Lower bounds from smaller clusters, for charges (−2, +3, +3, −2) of masses (5, 1.5, 1.5, 1)

Four point charges move in continuous three-dimensional space, with H = Σ pᵢ²/2mᵢ + Σᵢ<ⱼ qᵢqⱼ/rᵢⱼ and ħ = 1. Particles 1 to 4 have charges −2, +3, +3, −2 and masses 5, 1.5, 1.5, 1. E is the bottom of the spectrum, at zero total momentum, with identical particles symmetric in space. Labels such as 12 name groups of particles. Bound E by splitting H.

Bounds are rounded outwards (lower ones down, upper ones up). Gaps, and percentages of them, come from the printed numbers.

If H is split into pieces, E is at least the sum of their ground energies. An attraction −g/r with kinetic energy νk²/2, where the momentum k is conjugate to the separation, has the ground energy −g²/(2ν). An isolated pair has ν = 1/mᵢ + 1/mⱼ:
attracting pairs | g | ν | energy alone
12, 13 | 6 | 13/15 | −20.77
24, 34 | 6 | 5/3 | −10.8

Drop the repulsions (14, 23) and divide each particle's kinetic energy equally among its attractions. Rounded down, the pairs get ν₁₂ = ν₁₃ = 13/30; ν₂₄ = ν₃₄ = 5/6, so E ≥ −½[2 × 36/(13/30) + 2 × 36/(5/6)] ≥ −126.28. Better, particle 1 gives 0.5 to 12 and 0.5 to 13; 2 gives 0.8 to 12 and 0.2 to 24; 3 gives 0.8 to 13 and 0.2 to 34; 4 gives 0.5 to 24 and 0.5 to 34. Then ν₁₂ = ν₁₃ = ν₂₄ = ν₃₄ = 19/30, and E ≥ −½[4 × 36/(19/30)] ≥ −113.69.

At zero total momentum p₁ can be eliminated, and any combination Σcₙpₙ with cⱼ − cᵢ = 1 (and c₁ = 0) is conjugate to the separation of i and j. A semidefinite program picks
k₁₂ = p₂ + 0.184p₃ + 0.395p₄, ν₁₂ = 0.73
k₁₃ = 0.184p₂ + p₃ + 0.395p₄, ν₁₃ = 0.73
k₂₄ = −0.31p₂ + 0.108p₃ + 0.69p₄, ν₂₄ = 1.02
k₃₄ = 0.108p₂ − 0.31p₃ + 0.69p₄, ν₃₄ = 1.02
To three decimals, Σνk² is 0.865p₂² + 0.865p₃² + 1.199p₄² + 0.401p₂·p₃ + 0.398p₂·p₄ + 0.398p₃·p₄, and twice the kinetic energy is 0.867p₂² + 0.867p₃² + 1.2p₄² + 0.4p₂·p₃ + 0.4p₂·p₄ + 0.4p₃·p₄. Unrounded, the latter minus the former is positive semidefinite. So E ≥ −½[2 × 36/0.73 + 2 × 36/1.02] ≥ −84.61.

A triple can also keep part of a repulsion. Each takes a positive part of the kinetic form, which fixes its three ν (rounded here, with their shares of the isolated values; the rest of each is spent in triples that lack that pair). Its energy is at least inf (hφ)/φ for its Hamiltonian h and any φ > 0 (Barta). Here log φ is a polynomial of 255 terms in compactified distances, and Bernstein expansions verify the infimum. With optimized shares:
123: potential −4.5/r₁₂ − 4.5/r₁₃ + 4.86/r₂₃, with ν₁₂ = 0.5926 (68%), ν₁₃ = 0.5926 (68%), ν₂₃ = 0.6464 (48%). Its pair 12 alone would have −17.09, and the triple is above −17.342.
124 (and likewise 134): potential −1.5/r₁₂ − 2.22/r₂₄ + 2/r₁₄, with ν₁₂ = 0.2582 (30%), ν₂₄ = 0.4905 (29%), ν₁₄ = 0.0597 (5.0%). Its pair 24 alone would have −5.024, and the triple is above −5.052.
234: potential −3.78/r₂₄ − 3.78/r₃₄ + 4.14/r₂₃, with ν₂₄ = 0.9603 (58%), ν₃₄ = 0.9603 (58%), ν₂₃ = 0.0233 (1.7%). Its pair 24 alone would have −7.440, and the triple is above −8.045.
So E ≥ −17.342 − 2 × 5.052 − 8.045 ≥ −35.50.

From above, the separately calculated fragments 12 + 34 give E ≤ −31.56, which 200 correlated Gaussians don't improve. Relative to that energy:
pieces | E ≥ | gap | seconds
pairs, equal shares | −126.28 | 300% | –
pairs, tuned shares | −113.69 | 260% | –
pairs, mixed momenta | −84.61 | 168% | 0.02
triples | −35.50 | 12% | 56
Thus −35.50 ≤ E ≤ −31.56, from the row for triples. Triples close 93% of the gap that pairs leave.

The rest is uncertified. The triples' own trial energies add up to −35.17, so up to about 8.4% of their gap comes from bounding them, and the rest from the splitting. With the repulsions dropped, the best triples would give about −82.3. The last column is the loss, relative to |E|, of the best splitting without that triple and its copies.
triple | loss without it
123 | 45%
124 (×2) | 34%
234 | 32%